Band bottom of a hexagonal array of quantum dots with space group P3̄m1

A particle in the infinite continuum has H = −∇²/(4π²) + V. The cell is spanned by two unit vectors 120° apart and a perpendicular one of length 0.8. With centres in fractional coordinates, V = −3 in balls of radius 0.26 centred at (1/3, 2/3, 0.2) and (2/3, 1/3, 0.8); and V = 0 elsewhere. Bound its least energy E₀.

Bounds are rounded outwards (lower ones down, upper ones up), and each term in a sum's upper bound is rounded up. Percentage widths come from the printed numbers.

The balls fill f = 2×(4π/3)×0.26³/(0.8×√3/2) ≈ 0.21253 of the cell. So ⟨V⟩ ≈ −0.6376, its variance is σ² ≈ 1.5062, and −3 ≤ E₀ ≤ −0.637. Wave vectors are listed in the reciprocal basis, so exp(2πi G·r) is periodic for integers G = (h, j, l), and |G|² = (4/3)[h² + hj + j² + 1.171875l²]. The ground state is periodic, and every wave but the constant has kinetic energy t = |G|² ≥ 4/3. Temple's bound fails, since 4/3 − 3 doesn't exceed ⟨V⟩. Capping all those t at 4/3 lowers H to 4/3 + V minus 4/3 times the projector on the constant. So E is a lower bound if 4/3 + V − E is positive, with harmonic mean at least 4/3. At E = −2.077 that mean is 1/(0.21253/(4/3 − 0.923) + 0.78747/(4/3 + 2.077)) ≈ 1.3354.

The Fourier coefficients are V(G) = V f F S, where F = 3(sin x − x cos x)/x³ at x = 2π|G| × radius, and S is the mean of exp(−2πi G·r) over the centres. Let w sum |V(G)|² over a set of equivalent G, so that by Parseval the w total σ². Off the constant, H ≥ t − 3, so by the Schur complement any E below −5/3 with Σ w/(t − 3 − E) ≤ ⟨V⟩ − E is a lower bound. Try E = −2, with F and w calculated from unrounded values:

G | count | t | x | F | S | w | w/(t − 1) ≤
(1, 0, 0) | 6 | 4/3 | 1.89 | 0.687 | −0.5 | 0.2874 | 0.8622
(0, 0, 1) | 2 | 1.5625 | 2.04 | 0.641 | 0.309 | 0.03185 | 0.0567
(1, 0, 1) | 6 | 139/48 | 2.78 | 0.412 | −0.978 | 0.3971 | 0.2095
(0, 1, 1) | 6 | 139/48 | 2.78 | 0.412 | 0.669 | 0.1858 | 0.0981
(1, 1, 0) | 6 | 4 | 3.27 | 0.268 | 1 | 0.17523 | 0.0585
(2, 0, 0) | 6 | 16/3 | 3.77 | 0.137 | −0.5 | 0.0115 | 0.0027
(1, 1, 1) | 12 | 5.5625 | 3.85 | 0.119 | 0.309 | 0.00658 | 0.0015
(0, 0, 2) | 2 | 6.25 | 4.08 | 0.070 | −0.809 | 0.00261 | 0.0005

The remaining 0.408, or 27% of σ², has t ≥ 331/48 and adds at most 0.0693. The total, 1.3590, is under ⟨V⟩ − E ≥ 1.3624, so E₀ ≥ −2, which beats −2.077.

In real space, cut out a ball of radius 0.33 around each dot, with a free (Neumann) wall, which can only lower the energy. These don't overlap, and H ≥ 0 between them. At E = −1.773 the radial solution sin(qr)/r has q ≈ 6.960, no node, and u′/u ≈ −5.54 at r = 0.26. The outer solution, with decay rate 8.366 and no slope at the wall, has the lower value −5.55 there. Joined, they make a positive u with Hu ≥ Eu, so E₀ ≥ −1.773, which is better than −2.

Now keep all waves below t = Λ, and write [g] for a function's matrix in them. Schur's bound subtracts ([V²] − [V]²)/(Λ − 3 − E) from [V]. Capping the kinetic energy at Λ replaces [V] by [1/(Λ + V − E)]⁻¹ − Λ + E, since a positive g is at least [1/g]⁻¹. Either way, E is a lower bound if t plus that matrix has no eigenvalue below E.

waves | Λ | Ritz (upper) | Schur | capped | width/(⟨V⟩ − E₀) | time
1 | 4/3 | −0.63 | −2.49 | −2.08 | 207% | 4 ms
21 | 4 | −1.16 | −1.68 | −1.47 | 44% | 5 ms
47 | 6.90 | −1.308 | −1.428 | −1.398 | 13% | 7 ms
149 | 14.1 | −1.328 | −1.365 | −1.360 | 4.6% | 24 ms
393 | 26.9 | −1.336 | −1.349 | −1.348 | 1.7% | 0.2 s
977 | 148/3 | −1.3388 | −1.3435 | −1.3434 | 0.66% | 2.5 s

So −1.3434 ≤ E₀ ≤ −1.3388. The table's percentages take ⟨V⟩ − E₀ as 0.7012. From 149 waves on, the width falls about as Λ^−1.5. The Ritz state has kinetic energy 0.72, and 69% of its weight in the balls, which fill 21%.

Second-order perturbation theory has Σw/t ≈ 0.2156 + 0.0204 + 0.1371 + 0.0642 + 0.0438 + 0.0022 + 0.0012 + 0.0004, plus at most 0.0592. Its energy, in [−1.182, −1.122], is provably too high.

At other strengths:

V scaled by | ⟨V⟩ | capped, one wave | E₀ from 393 waves
−1 | 0.638 | 0.205 | [0.3365, 0.3408]
0.25 | −0.159 | −0.254 | [−0.1957, −0.1950]
1 | −0.638 | −2.077 | [−1.348, −1.336]
4 | −2.550 | −10.977 | [−9.420, −9.351]